Classical spins with Kitaev, Dzyaloshinskii–Moriya and single-ion terms on the kagome lattice, with J₁, K₁, D₁ and A

The infinite kagome lattice consists of the integer points (x, y) with x and y not both even, with metric R² = x² + xy + y². Each site has a classical unit vector S in three dimensions, and each pair of class 1 has the energy J₁ S·S′ + K₁ S_γS′_γ + D₁ n·(S×S′). For the separation (x, y) from S to S′, n is the shortest integer vector along (x + y, −x, −y), and γ is the axis on which n vanishes. Each site adds A(S_x + S_y + S_z)².

class | R² | example | pairs per site
1 | 1 | (1,0) to (0,1) | 2

Bound the ground-state energy per site, E₀, for (J₁, K₁, D₁, A) = (−6, 1, 4, 1), (5, 6, 1, −1), (3, 5, 6, −3) and (−2, 1, 6, −1).

Decimal bounds, including those on singular values, are rounded outwards (lower ones down, upper ones up). Gaps come from the printed bounds.

The Luttinger–Tisza method relaxes |S| = 1 on every site to ⟨|S|²⟩ = 1 on average. The energy is then a quadratic form in Fourier modes, so E₀ ≥ min λ(k), where λ is the lowest eigenvalue of Λ = ½ Σ M e^(ik·r), summed over the separations r from one sublattice to another, with M the matrix of a bond S·MS′ (and twice the single-ion matrix at r = 0). Here k·r = ux + vy, and the sublattices are those of (0,1), (1,0) and (1,1). The nonzero upper entries are
Λ(1x,1x) = Λ(1x,1y) = Λ(1x,1z) = Λ(1y,1y) = Λ(1y,1z) = Λ(1z,1z) = Λ(2x,2x) = Λ(2x,2y) = Λ(2x,2z) = Λ(2y,2y) = Λ(2y,2z) = Λ(2z,2z) = Λ(3x,3x) = Λ(3x,3y) = Λ(3x,3z) = Λ(3y,3y) = Λ(3y,3z) = Λ(3z,3z) = A
Λ(1x,2x) = J₁ cos(u−v) + K₁ cos(u−v)
Λ(1x,2y) = Λ(1x,2z) = D₁ i sin(u−v)
Λ(1x,3x) = Λ(1y,3y) = J₁ cos u
Λ(1x,3z) = Λ(1y,3z) = D₁ i sin u
Λ(1y,2x) = Λ(1z,2x) = −D₁ i sin(u−v)
Λ(1y,2y) = Λ(1z,2z) = J₁ cos(u−v)
Λ(1z,3x) = Λ(1z,3y) = −D₁ i sin u
Λ(1z,3z) = J₁ cos u + K₁ cos u
Λ(2x,3x) = Λ(2z,3z) = J₁ cos v
Λ(2x,3y) = Λ(2z,3y) = −D₁ i sin v
Λ(2y,3x) = Λ(2y,3z) = D₁ i sin v
Λ(2y,3y) = J₁ cos v + K₁ cos v

Symmetric points of the zone, with some exact eigenvalues, are:
k₁ = (0°, 0°): −J₁ − K₁, and eight more
k₂ = (90°, 0°): −J₁, and eight more
k₃ = (−60°, 60°): (J₁ + K₁)/2, and eight more

For (−6, 1, 4, 1), the largest singular value of M is at most 8.390 in class 1, and the single-ion term is at least 0, so term by term E₀ ≥ −2·8.390 ≥ −16.78.
In floating point, λ = −11.3450, −10.0109, −8.8098 at the symmetric points. The least found is −12.6389, at k = (40.7°, 0°). A grid of N steps along each reciprocal period misses at most B(2π/N)²/8, where B sums bounds on Λ's second derivatives in those phases. With B = 23/2, the grids N = 8, 64, 8192 (refined only where needed, in interval arithmetic) have the least λ = −12.6193, −12.6384, −12.6389, and so prove E₀ ≥ −13.51, −12.653, −12.6390, in 0.8 s. The eigenvector there would need |S|² = (1.072, 0.964, 0.964) on the sublattices.
Noncoplanar spins, optimized in the 12-site cell with periods (2,0), (−4,8) (directions not listed), have energies per site, coupling by coupling, of (−9.48667, 0.47331, −4.65109, 1.10868) and E ≤ −12.5557. So −12.6390 ≤ E₀ ≤ −12.5557. Relative to the size of the upper bound, the gaps were 34% (terms) and 0.66% (Luttinger–Tisza).

For (5, 6, 1, −1), the largest singular value of M is at most 11.125 in class 1, and the single-ion term is at least −3, so term by term E₀ ≥ −2·11.125 − 3 ≥ −25.25.
Here λ = −12.7818, −12.4639, −10.2967 at the symmetric points. The least found is −12.7818, at k₁. With B = 19/2, the grids N = 8, 64, 8192 each have the least λ = −12.7818, and so prove E₀ ≥ −13.52, −12.794, −12.7819, in 0.1 s.
Coplanar spins with periods (2,0), (0,2), pointing along [746,653,129] at (1,0); [−1,0,1] at (0,1); [−129,−653,−746] at (1,1), have energies (−4.9730, −5.9273, 0, −1.5572) and E ≤ −12.4575. So −12.7819 ≤ E₀ ≤ −12.4575. The gaps were 103% (terms) and 2.6% (Luttinger–Tisza).

For (3, 5, 6, −3), the largest singular value of M is at most 12.612 in class 1, and the single-ion term is at least −9, so term by term E₀ ≥ −2·12.612 − 9 ≥ −34.23.
Here λ = −14.8141, −18.0093, −16.8320 at the symmetric points. The least found is −18.1319, at k = (65.6°, 0°). With B = 29/2, the grids N = 8, 64, 8192 have the least λ = −18.1295, −18.1314, −18.1319, and so prove E₀ ≥ −19.3, −18.149, −18.1320, in 0.6 s. The eigenvector there would need |S|² = (1.64, 0.68, 0.68) on the sublattices.
Noncoplanar spins, optimized in the 6-site cell with periods (2,0), (−2,4) (directions not listed), have energies (−1.5314, −2.5993, −7.4907, −6.2261) and E ≤ −17.8475. So −18.1320 ≤ E₀ ≤ −17.8475. The gaps were 92% (terms) and 1.6% (Luttinger–Tisza).

For (−2, 1, 6, −1), the largest singular value of M is at most 9.117 in class 1, and the single-ion term is at least −3, so term by term E₀ ≥ −2·9.117 − 3 ≥ −21.24.
Here λ = −6.3589, −14.1858, −13.9190 at the symmetric points. The least found is −14.1858, at k₂. With B = 21/2, the grids N = 8, 64, 8192 each have the least λ = −14.18576, and so prove E₀ ≥ −15.00, −14.199, −14.1858, in 0.3 s. The eigenvector at (90°, 0°) would need |S|² = (1.60, 0.70, 0.70) on the sublattices.
Noncoplanar spins, optimized in the 12-site cell with periods (4,0), (0,4) (directions not listed), have energies (−0.69475, −0.03898, −11.77880, −1.61392) and E ≤ −14.1264. So −14.1858 ≤ E₀ ≤ −14.1264. The gaps were 50% (terms) and 0.42% (Luttinger–Tisza).